Searching for the best lower bound from a fixed number of operators: the π electrons of borirene with its B–H4 bond stretched to 2.00 Å

Borirene (C₂H₃B, SMILES B1C=C1, with its heavy atoms numbered from the left), with its B–H4 bond stretched from 1.15 to 2.00 Å. Bond lengths in Å: B–C2, B–C3 1.48; C2–C3 1.35. We keep 2 electrons in 3 localized RHF/cc-pVDZ orbitals, and freeze the other 18. Filled in the mean field: 1 = π(B–C2–C3). Empty: 2 = p(B), 3 = π*(C2–C3).

Let a_p and b_p remove an up and a down electron from orbital p, and E_pq = a_p†a_q + b_p†b_q. Then H = Σ h_pq E_pq + ½ Σ (pq|rs) (E_pq E_rs − δ_qr E_ps) is defined by these rounded integrals, with h_pq = h_qp and (pq|rs) = (qp|rs) = (rs|pq). Any others are set to zero. That can drop small repulsion integrals, apart from their mean field, which we add to h. With that and the rounding, this H is only a model of the active space. Energies are in millihartree.
h11 = −875, h22 = −429, h33 = −541, h12 = 38
(11|11) = 429, (11|22) = 357, (11|33) = 440, (22|22) = 445, (22|33) = 331, (33|33) = 499
(12|12) = 61, (13|13) = 114, (23|23) = 38
(11|12) = −38, (22|12) = 51, (33|12) = −74
(13|23) = −63

E₀ is the lowest energy of this finite-basis H for N↑ = 1 up and N↓ = 1 down electrons. Write u_p = a_p†a_p and d_p = b_p†b_p for the occupations. ⟨H⟩ is linear in the moments, the expectation values of normal-ordered products, which make up the reduced density matrices (RDMs). As H is real, we can take the state to be real, so that a product and its adjoint have the same moment. We also average every state over exchanging up and down, so that ⟨d1⟩ = ⟨u1⟩ and so on. Minimizing ⟨H⟩ over all values of the moments that meet a chosen set of necessary conditions is a semidefinite program, and gives a lower bound (the variational 2-RDM method, or bootstrap).

The N-representability conditions that we impose are:
- Sum rules: ⟨(N↑ − 1)X⟩ = ⟨(N↓ − 1)X⟩ = 0, where X is 1, a_p†a_q or b_p†b_q.
- Box bounds: a product of occupations has a moment between 0 and 1, and any other moment is within ±0.5.
- ⟨A†A⟩ ≥ 0 for each single operator A that is a product of one or two creators or annihilators.
- The square O†O has ⟨O†O⟩ ≥ 0 for every real combination O of the operators in a chosen basis, so that their moment matrix ⟨A†B⟩ is positive semidefinite. It has a block for each way of changing N↑ and N↓, up to exchanging them: a†a (with b†b and 1), a†b, aa, ba, a†a†, a†b†, a and a†. Complete blocks give the P (pair), Q (hole pair) and G (particle–hole) conditions. With only two electrons, P alone would already be exact.

This H is small enough to diagonalize, so we do that first. To make a trial state, we take the main kets of the exact lowest state, and optimize and round their amplitudes. This trial state, which we don't normalize, gives an upper bound. In its kets, pq creates the singlet pair a_p†b_q† + a_q†b_p†, and pp creates a_p†b_p†.
ψ = 50|11⟩ − 7|33⟩ − 3|22⟩
Its energy is U ≈ −1341.395, and its correlation energy, counted from its first ket, is 20. The orbitals hold 1.95, 0.01 and 0.04 electrons. By the gap we mean U minus the lower bound, and by a gain or loss a rise or fall of the lower bound. We also solve with complete blocks beforehand, and use that bound and E₀ to judge our progress and decide when to stop.

We start with these operators in the basis:
Complete blocks: a†a†, a†b†
The bound is then −1523.8.

We may add 9 operators, and want the smallest gap. We first choose them greedily. At each step we look for single operators or small groups that would rule out the current minimizer, and shortlist them, mainly by cheap estimates that use ψ. We try each candidate by solving again, and keep the one that raises the bound most per operator. Those that we show or work through are picked afterwards: the winner, and a sample that favours large gains and violations. Choices are made before rounding, and ties or very near ties are broken arbitrarily. Gains, losses and computed bounds follow from the rounded gaps, so a very small gain or loss shows as zero. Moments, matrix entries, weights and other diagnostics are each rounded from unrounded values, so they can disagree in the last digits, or show as zero when small. Numbers are computed in floating point unless they are called proved. Proved bounds are rounded outwards, and the windows between them come from the printed numbers, as do percentages. By the minimizer we mean the optimal moments, taken near their analytic centre if they aren't unique.

In tables, O combines the new operators, and perhaps some already in the basis, so that its square has a negative average at the minimizer.

Steps 1 and 2, showing only what we keep:
step | gap | add | O | ⟨O†O⟩ | in ψ | gain
1 | 182.4 | b3a1, b3a2, b2a3 | b3a2 + b2a3 − 0.5 b3a1 | −1.3 | 0 | 111.6
2 | 70.8 | a1†b3, a2†b3, a3†b2 | a3†b2 − 0.9 a2†b3 + 0.4 a1†b3 | −1.0 | 0.04 | 45.2

The dual solution is a certificate: it writes ⟨H⟩ as the bound plus nonnegative terms, such as weighted squares. A term's slack is its value in ψ, so the slacks add up to the gap and show where the bound, or ψ, falls short. In a tight certificate, an operator's square can therefore have a large weight only if the operator nearly annihilates ψ. A certificate's split into squares isn't unique, so squares that we quote in different places can come from different splits. If a square averages to −v at the minimizer, forcing it up to zero should raise the bound by about kv²/2, where k is its stiffness. A new operator often gains more than that, since it allows other squares too. One extra solve gives the stiffness of every square: 1/k = gᵀ(∇²Φ)⁻¹g, where g is the gradient of that average with respect to the independent moments, and Φ = −μ Σ log det is the interior-point solver's barrier, summed over the blocks and scalar inequalities, at the central path's point with μ = gap/200.

Step 3. The gap is 25.61. We try 15 candidates, and show 9.
Slack in each block or other part of the certificate, leaving out any that rounds to zero: box bounds 1.4, single operators 1.4, a†b 3.1, a†b† 19.7.
Terms with most slack, taking at most one from each block: the square of a1†b1† + 0.28 a3†b3† + 0.19 a2†b2† − 0.09 a1†b2† + … with weight 356 has 13.
(a) The minimizer has ⟨a1†b3†b1a3⟩ = −0.096 (0.00 in ψ; coefficient 228 in ⟨H⟩, counting every term with this moment), ⟨u1⟩ = 0.85, ⟨u3⟩ = 0.091, ⟨u1u3⟩ = 0 and ⟨a1†b1†b3a3⟩ = −0.22. For O = a1†a3 + 0.8 b1†b3 + 0.2 b3†b1,
⟨O†O⟩ = 1.64[⟨u3⟩ − ⟨u1u3⟩] + 0.04[⟨u1⟩ − ⟨u1u3⟩] + 1.6⟨a1†b3†b1a3⟩ + 0.4⟨a1†b1†b3a3⟩ = 0.149 + 0.034 − 0.154 − 0.088 = −0.059, against 0.016 in ψ.
Adding a1†a3, b1†b3 and b3†b1 would give the enlarged matrix the lowest eigenvalue −0.036, whose eigenvector's square has stiffness 8800, which suggests a gain of 5.7. They gain 6.58.
(b) The minimizer has ⟨d2a1†a2⟩ = −0.08 (0.00 in ψ; coefficient 204 in ⟨H⟩), ⟨u1d2⟩ = 0, ⟨u2d2⟩ = 0.01 and ⟨a1†b2†b1a2⟩ = −0.04. For O = b2a2 + 0.9 b2a1 + 0.9 b1a2,
⟨O†O⟩ = ⟨u2d2⟩ + 1.62⟨u1d2⟩ + 3.6⟨d2a1†a2⟩ + 1.62⟨a1†b2†b1a2⟩ = 0.01 + 0.00 − 0.29 − 0.06 = −0.34, against 0.004 in ψ.
Adding b2a1, b1a2 and b2a2 would give eigenvalue −0.12 and stiffness 1100, so we expect 7.9. They gain 13.29, though none of them helps alone.
(c) The minimizer has ⟨d2a1†a2⟩ = −0.075 (0.00 in ψ; coefficient 204 in ⟨H⟩), ⟨u2⟩ = 0.054 and ⟨u1u2⟩ = 0. For O = a1†a2 + d2,
⟨O†O⟩ = [⟨u2⟩ − ⟨u1u2⟩] + ⟨u2⟩ + 2⟨d2a1†a2⟩ = 0.054 + 0.054 − 0.150 = −0.042, against 0.0070 in ψ.
Adding a1†a2 and d2 would give eigenvalue −0.021 and stiffness 2600, so we expect 0.57. They gain 0.75.
Gains from other candidates: a1†a2, b1†b2 and d2 → 1.88; a1†a3, a3†a1 and b1†b3 → 6.58; a1†b1, a2†b2 and a3†b3 → 8.44; a3†b1 → 8.91; b1a1, b2a2 and b3a3 → 20.37; b1a3 → 15.29.
We keep b1a3, which takes a pair from π(B–C2–C3) and π*(C2–C3). Since b1a3 takes an electron from the nearly empty π*(C2–C3), it nearly annihilates ψ, and its square averages to about 0 there. The new certificate has b1a3 in the square of b1a3 − 0.42 b2a3 + 0.38 b3a1 − 0.21 b3a2, with weight 301, and its cross terms with b1a3 supply all of the coefficient 228 of ⟨a1†b3†b1a3⟩ in ⟨H⟩.

Step 4. The gap is 10.32. We try 6 candidates.
Terms with most slack: the square of a1†b1† + 0.19 a3†b3† + 0.15 a2†b2† + 0.07 a1†b2† + … with weight 363 has 4.3; the square of a3†b2 + 0.25 a1†b3 − 0.12 a2†b3 with weight 320 has 2.2.
(a) The minimizer has ⟨u3d3⟩ = 0 (0.019 in ψ), ⟨a1†b1†b3a3⟩ = −0.18 (−0.14 in ψ; coefficient 228 in ⟨H⟩) and ⟨u1d1⟩ = 0.94. For O = b3a3 + 0.2 b1a1,
⟨O†O⟩ = ⟨u3d3⟩ + 0.04⟨u1d1⟩ + 0.4⟨a1†b1†b3a3⟩ = 0.000 + 0.038 − 0.072 = −0.034, against 0.0035 in ψ.
Adding b1a1 and b3a3 would give eigenvalue −0.034 and stiffness 5300, so we expect 3.1. They gain 1.12, though neither helps alone.
(b) The minimizer has ⟨a1†a2⟩ = 0.07 (0.00 in ψ; coefficient 152 in ⟨H⟩), ⟨a1†b1†b3a3⟩ = −0.183 (−0.14 in ψ; coefficient 228 in ⟨H⟩), ⟨u2d3⟩ = 0.025 (0.000 in ψ), ⟨u1⟩ = 0.94, ⟨u2⟩ = 0.028, ⟨u3⟩ = 0.028, ⟨u1d3⟩ = 0.003, ⟨d3a1†a2⟩ = 0.01 and ⟨a1†b2†b3a3⟩ = 0.007. For O = a1†b3 + 0.8 a3†b2 − 0.2 a3†b1,
⟨O†O⟩ = [⟨u3⟩ − ⟨u1d3⟩] + 0.64[⟨u2⟩ − ⟨u2d3⟩] + 0.04[⟨u1⟩ − ⟨u1d3⟩] − 1.6⟨a1†b2†b3a3⟩ + 0.4⟨a1†b1†b3a3⟩ − 0.32[⟨a1†a2⟩ − ⟨d3a1†a2⟩] = 0.025 + 0.002 + 0.037 − 0.011 − 0.073 − 0.019 = −0.039, against 0.0058 in ψ.
Adding a3†b1 would give eigenvalue −0.026 and stiffness 8200, so we expect 2.8. It gains 3.00.
(c) The minimizer has ⟨d2a1†a2⟩ = −0.020 (0.000 in ψ; coefficient 204 in ⟨H⟩), ⟨u1d2⟩ = 0 and ⟨u2d2⟩ = 0.002. For O = b1a2 + 0.9 b2a2,
⟨O†O⟩ = ⟨u1d2⟩ + 0.81⟨u2d2⟩ + 1.8⟨d2a1†a2⟩ = 0.000 + 0.002 − 0.036 = −0.034, against 0.0028 in ψ.
Adding b1a2 and b2a2 would give eigenvalue −0.019 and stiffness 6800, so we expect 1.2. They gain 2.17, though neither helps alone.
Gains from other candidates: a1†a3 and b3†b1 → 0.33; a3†a1 and b1†b3 → 0.33; b2a1 and b2a2 → 2.17.
We keep a3†b1, which moves an electron from π(B–C2–C3) to π*(C2–C3) and flips its spin. To see why a1†b3 and a3†b1 go together, note that a1†b3|33⟩ = −a3†b1|11⟩. These kets have amplitudes −7 and 50 in ψ, so they cancel in a1†b3 − 0.14 a3†b1. Its square averages to 0 in ψ, against 0.019 for a1†b3 alone. The new certificate has a3†b1 in the square of a3†b2 + 0.96 a1†b3 − 0.18 a3†b1 + 0.11 a2†b3, with weight 108, and its cross terms with a3†b1 supply 37 of the coefficient 228 of ⟨a1†b1†b3a3⟩ in ⟨H⟩.

With 8 operators added, the bound is −1348.72 and the gap is 7.32. We stop here, because our budget has room for only 1 more operator, and we find no candidate that fits. From now on we allow only 8 operators, instead of 9.

Later choices can make earlier ones redundant, so we next try swaps. We take out each of the added operators in turn, try up to 20 likely others in its place, and list the best of them. For up to seven rounds we make the best swap, unless it gains very little. After the first round, a table may show only the best swap and a random sample of the others.

Swap 1. The gap is 7.32.
Slack by part: a†b 2.1, a†b† 5.2.
take out | gap without it | put in | gap then
a1†b3 | 32.9 | – | –
a2†b3 | 34.1 | – | –
a3†b1 | 10.32 | – | –
a3†b2 | 55.6 | – | –
b3a1 | 16.70 | – | –
b3a2 | 46.1 | – | –
b1a3 | 16.70 | – | –
b2a3 | 46.1 | – | –
These swaps would gain very little, if anything, so we stop.

A greedy search favours the blocks that it has already opened. So for each block that lacks more than 3 operators at the start, we also try filling it first, and using the others only once it stops gaining. In both stages we undo any last steps that gain little per operator. These are the operators picked, with the gap after each:
Block a†a first: a2†a3 and b3†b2 → 143.6; a1†a3 → 130.4; b2†b3 → 113.6; a1†a2 and d2 → 60.6; b3†b1 → 37.6; b2†b1 → 22.75.
Block a†b first: a1†b2, a2†b2 and a3†b3 → 111.0; a1†b1 → 67.4; a1†b3 and a3†b2 → 45.3; a2†b3 → 19.58; a3†b1 → 11.17.
Block ba first: b3a1, b3a2 and b2a3 → 70.8; b2a1 and b3a3 → 44.1; b2a2 → 12.95; b1a1 → 4.15; b1a2 → 1.110.
We also try a beam search, with a tighter shortlist. It extends each basis by only its most promising candidates, and keeps the best four such bases of each size, counting those with equal gaps as one. It picks these, with the gap after each: b2a1 and b3a3 → 137.4; b2a2 → 98.4; b1a1 → 73.4; a1†b2, a2†b2 and a3†b3 → 4.46; a1†b1 → 0.202.

We can also work downwards, by completing blocks and then repeatedly dropping the new operators that the certificate needs least, until few enough are left:
blocks completed | new operators | gap with them all | left after pruning | gap
a†a | 19 | 4.04 | 1, a1†a3, a2†a1, a2†a3, d1, b2†b3, b3†b1, d3 | 133.4
a†b | 9 | 4.27 | a1†b1, a1†b2, a1†b3, a2†b1, a2†b2, a2†b3, a3†b1, a3†b3 | 55.2
ba | 9 | 0.112 | b1a1, b2a1, b3a1, b1a2, b2a2, b1a3, b2a3, b3a3 | 38.1
all | 46 | 0.112 | b1a1, b2a1, b3a1, b1a2, b2a2, b1a3, b2a3, b3a3 | 38.1

The best choice that we kept is a1†b1, a1†b2, a2†b2, a3†b3, b1a1, b2a1, b2a2 and b3a3, with a gap of 0.202 against the greedy 7.32. It has 0 operators in common with the greedy choice.

Completing every block, which gives all of P, Q and G, would leave a gap of 0.112. Adding the T1 and T2 conditions as well, ⟨O†O + OO†⟩ ≥ 0 for every cubic O, would leave 0.112.

For a proof in whole numbers, we take the conditions that we chose, and leave out operators or split blocks wherever that loses little. We then search for whole numbers near their sum-of-squares certificate for 20⟨H⟩, by lattice reduction and simulated annealing, having found nothing good enough for 10⟨H⟩. Each Gram matrix Z below is given by its lower triangle. It is positive semidefinite, since in Gaussian elimination every pivot is positive, and so Σ Z_AB ⟨A†B⟩ ≥ 0.

a3†b3: 10282
a2†b2: −760 4016
a1†b1: −2280 −1220 3822
a1†b2: 2520 507 −1440 981
Pivots: 10282, 3960, 2830, 98

b2a2: 17573
b3a3: 760 15153
b2a1: 5507 −2520 6497
b1a1: 1220 2280 0 413
Pivots: 17573, 15120, 4268, 0.09

Sum rules: (N↑ − 1)(−26833 − 6477 u1 − 880 a1†a2 − 7716 u2 − 6551 u3 + 11989 d1 − 5920 b1†b2 − 4676 d2 + 5109 d3)
Subtract the averages of all these from 20⟨H⟩. For example, these coefficients of 20⟨H⟩ split as follows:
⟨a1†a2⟩: 3040 = −2880 (a†b) + 5920 (sum rules)
⟨d1a1†a2⟩: −3040 = 2880 (a†b) − 5920 (sum rules)
⟨a1†b1†b2a2⟩: 2440 = 2440 (ba)
⟨a1†b1†b3a3⟩: 4560 = 4560 (ba)
⟨a2†b2†b3a3⟩: 1520 = 1520 (ba)
The remainder is −26833 + 20⟨u3⟩ + 26033⟨u1u2⟩ + 26068⟨u1u3⟩ + 1451⟨u1d2⟩ + 502⟨u1d3⟩ + 25987⟨u2u3⟩ + 19⟨u2d2⟩ + 12807⟨u2d3⟩, which by the box bounds is at least −26833.
So E₀ ≥ −26833/20. The computed bound was −1341.597, so this shorter proof gives up 0.053.

With the trial state, we have proved −1341.650 ≤ E₀ ≤ −1341.394, a window of 0.256, or 1.3% of ψ's correlation energy. Our earlier diagonalization gave E₀ ≈ −1341.507, so the lower bound is off by 0.143 and the upper by 0.113.